Bounds on the pair-binding energy of a 12-site piece of the triangular lattice in the attractive Hubbard model

The sites, with one orbital each, lie on a triangular grid:

   1           2
 3   4   5   6   7
       8   9
        10
  11  12

The 17 nearest-neighbour bonds are 3–4–5–6–7, 8–9–10, 11–12, 1–3, 1–4, 2–6, 2–7, 4–8, 5–8, 5–9, 6–9, 8–10 and 10–12. The Hamiltonian is H = −t Σ hᵢⱼ + U Σ nᵢ↑nᵢ↓, where hᵢⱼ = Σσ (c†ᵢσ cⱼσ + h.c.) hops along a bond. Here t = 1 and U = −3, so energies are in units of t.

E(N) is the lowest energy of this finite lattice model with N electrons and any spin. We bound Δ = E(12) + E(10) − 2E(11).

Bounds are rounded outwards (lower ones down, upper ones up). Differences and percentages come from the printed numbers.

The one-electron levels are −3.4433, −2.1149, −1.7862, −1.1661, −0.1824, 0.2541, 0.9092, 1 (twice), 1.7935, 1.8608 and 1.8753, so 11 free electrons leave an open shell, with one in the orbital at 0.2541. Site by site, the frontier orbital is (0.28, −0.28, 0.28, −0.35, 0, 0.35, −0.28, −0.47, 0.47, 0, 0, 0) at 0.2541.

energy | N = 10 | N = 11 | N = 12 | second difference
free electrons | −17.3858 | −17.1317 | −16.8776 | 0.0000
least interaction energy | −15 | −15 | −18 | −3
best determinant found (upper bounds) | −24.388 | −25.106 | −26.456 | −0.632
Lanczos vector (upper bounds) | −25.600 | −26.392 | −27.969 | −0.785

The Lanczos vectors have spins 0, 1/2 and 0. To prove Δ < 0, a lower bound on E(11) must exceed the mean of its neighbours' upper bounds, −26.7845. For each N we minimize ⟨H⟩ over moments for which ⟨A†B⟩ is a positive semidefinite matrix and ⟨A†(Σnᵢ − N)⟩ = 0, averaging over the eight permutations of the sites that preserve H, and verify the dual solution in interval arithmetic. For N = 11 every multiplet has a member with total Sᶻ = ½, so that is fixed too. Rung 0 draws A and B from 1, cᵢσ, nᵢ, nᵢ↑nᵢ↓, cᵢ↑cᵢ↓ and the spins Sᵢ, and each later rung adds a family, all together with adjoints, spin-rotated images and i ↔ j.

rung | added | most moments | seconds | E(10) ≥ | E(11) ≥ | E(12) ≥ | Δ ≥ | Δ ≤
0 | – | 373 | 0.4 | −32.386 | −32.132 | −34.878 | −14.480 | 10.695
1 | nᵢ↓cᵢ↑ on the 12 sites | 533 | 0.5 | −26.360 | −27.399 | −29.021 | −2.597 | 1.229
2 | c†ⱼ↓cᵢ↑cᵢ↓ on the 17 bonds | 1339 | 4.2 | −26.241 | −27.134 | −28.771 | −2.228 | 0.699
3 | nᵢcⱼ↑ on the 17 bonds | 2603 | 8.6 | −25.807 | −26.705 | −28.248 | −1.271 | −0.159
4 | c†ᵢσ cⱼσ′ and cᵢσ cⱼσ′ on the 17 bonds | 3684 | 24 | −25.801 | −26.693 | −28.238 | −1.255 | −0.183

Rung 3 is the first to prove Δ < 0, so no chemical potential makes N = 11 the ground state. Moving one electron between two separate copies that hold 11 each lowers their total energy by 0.183 to 1.255. The last brackets on the three energies are 0.201, 0.301 and 0.269 wide, which makes that on Δ 1.072 wide, or 137% of the trial states' |Δ|.

Rung 3 gives these bounds when it is told less about the sector. With only the mean number fixed, it admits an equal mixture of 10 and 12 electrons, so no list of operators could prove Δ < 0.

rung 3 with | E(10) ≥ | E(11) ≥ | E(12) ≥ | Δ ≥ | Δ ≤
no condition on Sᶻ | −25.807 | −27.096 | −28.248 | −1.271 | 0.623
only ⟨Σnᵢ⟩ = N | −25.807 | −27.096 | −28.248 | −1.271 | 0.623

These are some of the last rung's uncertified moments, with the symmetry-averaged trial states' in brackets.

moment | N = 10 | N = 11 | N = 12
⟨n₁⟩ | 0.720 (0.718) | 0.801 (0.804) | 0.891 (0.896)
⟨n₄⟩ | 0.778 (0.729) | 0.923 (0.902) | 0.990 (0.991)
⟨n₅⟩ | 0.931 (1.011) | 0.902 (0.943) | 0.929 (0.901)
⟨n₈⟩ | 0.599 (0.533) | 0.806 (0.738) | 0.944 (0.964)
⟨n₁₀⟩ | 1.253 (1.377) | 1.183 (1.354) | 1.265 (1.343)
⟨n₁₁⟩ | 1.282 (1.379) | 1.282 (1.368) | 1.418 (1.401)
⟨n₁₂⟩ | 0.900 (0.836) | 0.973 (0.842) | 0.957 (0.862)
Σ⟨nᵢ↑nᵢ↓⟩ | 3.344 (3.267) | 3.746 (3.593) | 4.425 (4.331)

Around other electron numbers, rung 2 gives:

N | E(N) ≥ | E(N) ≤ | Δ ≥ | trial Δ | Δ ≤
7 | −20.414 | −19.917 | – | – | –
8 | −22.894 | −22.497 | 0.414 | 1.481 | 2.275
9 | −24.166 | −23.596 | −1.943 | −0.905 | 0.235
10 | −26.241 | −25.600 | −0.100 | 1.212 | 2.494
11 | −27.134 | −26.392 | −2.228 | −0.785 | 0.699
12 | −28.771 | −27.969 | −0.629 | 1.119 | 2.723
13 | −29.433 | −28.427 | −2.690 | −0.998 | 1.014
14 | −30.773 | −29.883 | −0.967 | 1.068 | 2.848
15 | −31.300 | −30.271 | – | – | –